Lehmann's bounds on three ¹A′ levels of LiHe₂⁵⁺ (isosceles triangle with apex angle 90°, R = 2 bohr)

Two electrons move in the continuum around fixed nuclei: Li and He(2) are each a distance R from He(1), at an angle of 90°, where R = 2. In atomic units Ĥ = h₁ + h₂ + 1/r₁₂, with h = −∇²/2 − 3/r_Li − 2/r_He(1) − 2/r_He(2). Energies omit the nuclear repulsion, 4/2 + 6/2 + 6/2.8284 ≈ 7.121. The point group is Cs, with Li at (1.28, 0, 0), He(1) at (−0.51, −0.89, 0) and He(2) at (−1.41, 0.89, 0). In the sector ¹A′ (totally symmetric), the levels are E₀ ≤ E₁ ≤ …, with each multiplet counted once. Enclose the lowest few together.

Energy bounds are rounded outwards (lower ones and ρ down, upper ones up), and certified gaps are rounded up. Heights above E₀ and their percentages come from the printed bounds.

The states of h below −1.18 are counted by the eigenvalues above 1 of its Birman–Schwinger kernel. Expanding that in 1950 Sturmians, with a bound on the rest, shows that eigenvalue number 28 is at most 0.991, so there are only 27: 18×a′ + 9×a″. Gaussian orbitals |i⟩ approximate those, and 7×a′ + 3×a″ more allow for correlation. Bounds on their residuals prove h ≥ Σ eᵢ|i⟩⟨i| − 1.18(1 − P), where P projects on all 37. These are the main ones used below, with their radius about the centre of charge, their mean inverse distance from each kind of centre (which shows where they sit) and their e:

orbital | √⟨r²⟩ | ⟨1/r_Li⟩ | ⟨1/r_He(1)⟩ | ⟨1/r_He(2)⟩ | e
1a′ | 1.36 | 2.98 | 0.52 | 0.36 | −6.257
2a′ | 1.25 | 0.56 | 1.81 | 0.68 | −4.622
3a′ | 1.71 | 0.40 | 0.79 | 1.82 | −4.012
4a′ | 1.53 | 0.80 | 0.67 | 0.62 | −2.911
5a′ | 1.8 | 0.81 | 0.73 | 0.42 | −2.692
6a′ | 2.4 | 0.76 | 0.43 | 0.34 | −2.411

Without repulsion a configuration has its bare energy, the sum of its e. A state with an electron outside P is only known to lie above −6.257 − 1.18 = −7.437, a ceiling on every bound from these orbitals. Bazley's projection restores part of the repulsion: by Cauchy–Schwarz, 1/r₁₂ is at least the operator that is (Q r₁₂ Q)⁻¹ on a set Q of configurations and 0 elsewhere, so that replacement lowers every level.

Alone in Q, a configuration is lifted by 1/⟨r₁₂⟩, which is less than its true ⟨1/r₁₂⟩, while the others stay at their bare energies. The lowest few are:

sector | configuration | bare | ⟨r₁₂⟩ | bare + 1/⟨r₁₂⟩ | ⟨1/r₁₂⟩
¹A′ | (1a′)² | −6.257 − 6.257 = −12.514 | 0.7402 | −11.16 | 1.86
¹A′ | 1a′ 2a′ | −6.257 − 4.622 = −10.879 | 2.055 | −10.39 | 0.579
¹A′ | 1a′ 3a′ | −6.257 − 4.012 = −10.269 | 2.684 | −9.90 | 0.405
¹A′ | (2a′)² | −4.622 − 4.622 = −9.244 | 1.260 | −8.45 | 1.12
¹A′ | 1a′ 4a′ | −6.257 − 2.911 = −9.168 | 1.757 | −8.60 | 0.807
¹A′ | 1a′ 5a′ | −6.257 − 2.692 = −8.949 | 1.667 | −8.35 | 0.836
¹A′ | 1a′ 6a′ | −6.257 − 2.411 = −8.668 | 1.865 | −8.13 | 0.744

That projection supplies a ρ ≤ Eₙ. Take the lowest n Ritz functions ψ of K correlated Gaussians, with upper bounds λ and residuals r = (Ĥ − λ)ψ. If their matrix of (Ĥ − x)(Ĥ − ρ) has k negative eigenvalues, then at least k levels lie between x and ρ, so Eₙ₋ₖ > x. That is Lehmann's bound. Even with half its kinetic energy, h is certified to stay above −12.9. So with T the electrons' kinetic energy and any s > 0, Ĥ + c ≥ (T + s)/2 for c = 25.8 + s/2. Dividing the product by Ĥ + c gives a weighted bound, in which (ρ + c)μ takes the place of ‖r‖² when x is near λ, for a certified μ ≥ 2⟨r|(T + s)⁻¹|r⟩. For comparison, "one by one" estimates the gap from applying that to single functions from the top down, each taking as its ρ the better of the result for the level above and Bazley's bound on it.

¹A′ has 25·26/2 (a′⊗a′) + 12·13/2 (a″⊗a″) = 403 configurations. With Q made from the lowest orbitals:

orbitals | size of Q | E₀ ≥ | E₁ ≥ | E₂ ≥ | E₃ ≥
1 | 1 | −11.164 | −10.879 | −10.269 | −9.244
2 | 3 | −11.155 | −10.369 | −10.269 | −9.168
3 | 6 | −11.155 | −10.367 | −9.886 | −9.168
4 | 10 | −11.144 | −10.353 | −9.885 | −8.949
6 | 16 | −11.136 | −10.345 | −9.881 | −8.668
9 | 31 | −11.114 | −10.343 | −9.879 | −8.558
13 | 61 | −11.105 | −10.339 | −9.874 | −8.538
27 | 216 | −11.093 | −10.335 | −9.873 | −8.524
32 | 308 | −11.054 | −10.325 | −9.869 | −8.497
37 | 403 | −10.980 | −10.314 | −9.868 | −8.489

Take n = 3, ρ = −8.489, s = 5 and c = 28.3. In brackets is each Ritz value's gap to its weighted lower bound, with both rounded outwards:

K | λ₀ | λ₁ | λ₂ | seconds
12 | −10.723 (1.602) | −10.124 (1.793) | −9.712 (1.952) | 0.5
24 | −10.786 (0.233) | −10.197 (0.475) | −9.782 (0.700) | 1.0
48 | −10.797 (0.049) | −10.215 (0.082) | −9.802 (0.118) | 2.5
96 | −10.7997 (0.0060) | −10.218 (0.013) | −9.806 (0.019) | 8.2
192 | −10.79997 (0.00073) | −10.2189 (0.0014) | −9.8066 (0.0024) | 26
384 | −10.80000 (0.00012) | −10.21899 (0.00020) | −9.80674 (0.00032) | 93

At K = 384, the certified gaps compare with the estimates from the matrix's diagonal alone:

level | ‖r‖²/(ρ − λ) | unweighted gap | μ(ρ + c)/(ρ − λ) | weighted gap | one by one
E₀ | 0.490/2.31100 ≈ 0.21 | 0.22 | 1.22×10⁻⁵·19.811/2.31100 ≈ 0.00010 | 0.00012 | 0.00038
E₁ | 0.554/1.72999 ≈ 0.32 | 0.33 | 1.65×10⁻⁵·19.811/1.72999 ≈ 0.00019 | 0.00020 | 0.00074
E₂ | 0.567/1.31774 ≈ 0.43 | 0.44 | 2.07×10⁻⁵·19.811/1.31774 ≈ 0.00031 | 0.00032 | 0.00031

level | leading configurations (uncertified) | best enclosure | height above E₀
E₀ | (1a′)² 87%, 1a′ 2a′ 10% | [−10.80012, −10.80000] | —
E₁ | 1a′ 2a′ 85%, (1a′)² 8% | [−10.21919, −10.21899] | [0.58081, 0.58113] (±0.028%)
E₂ | 1a′ 3a′ 95% | [−9.80706, −9.80674] | [0.99294, 0.99338] (±0.022%)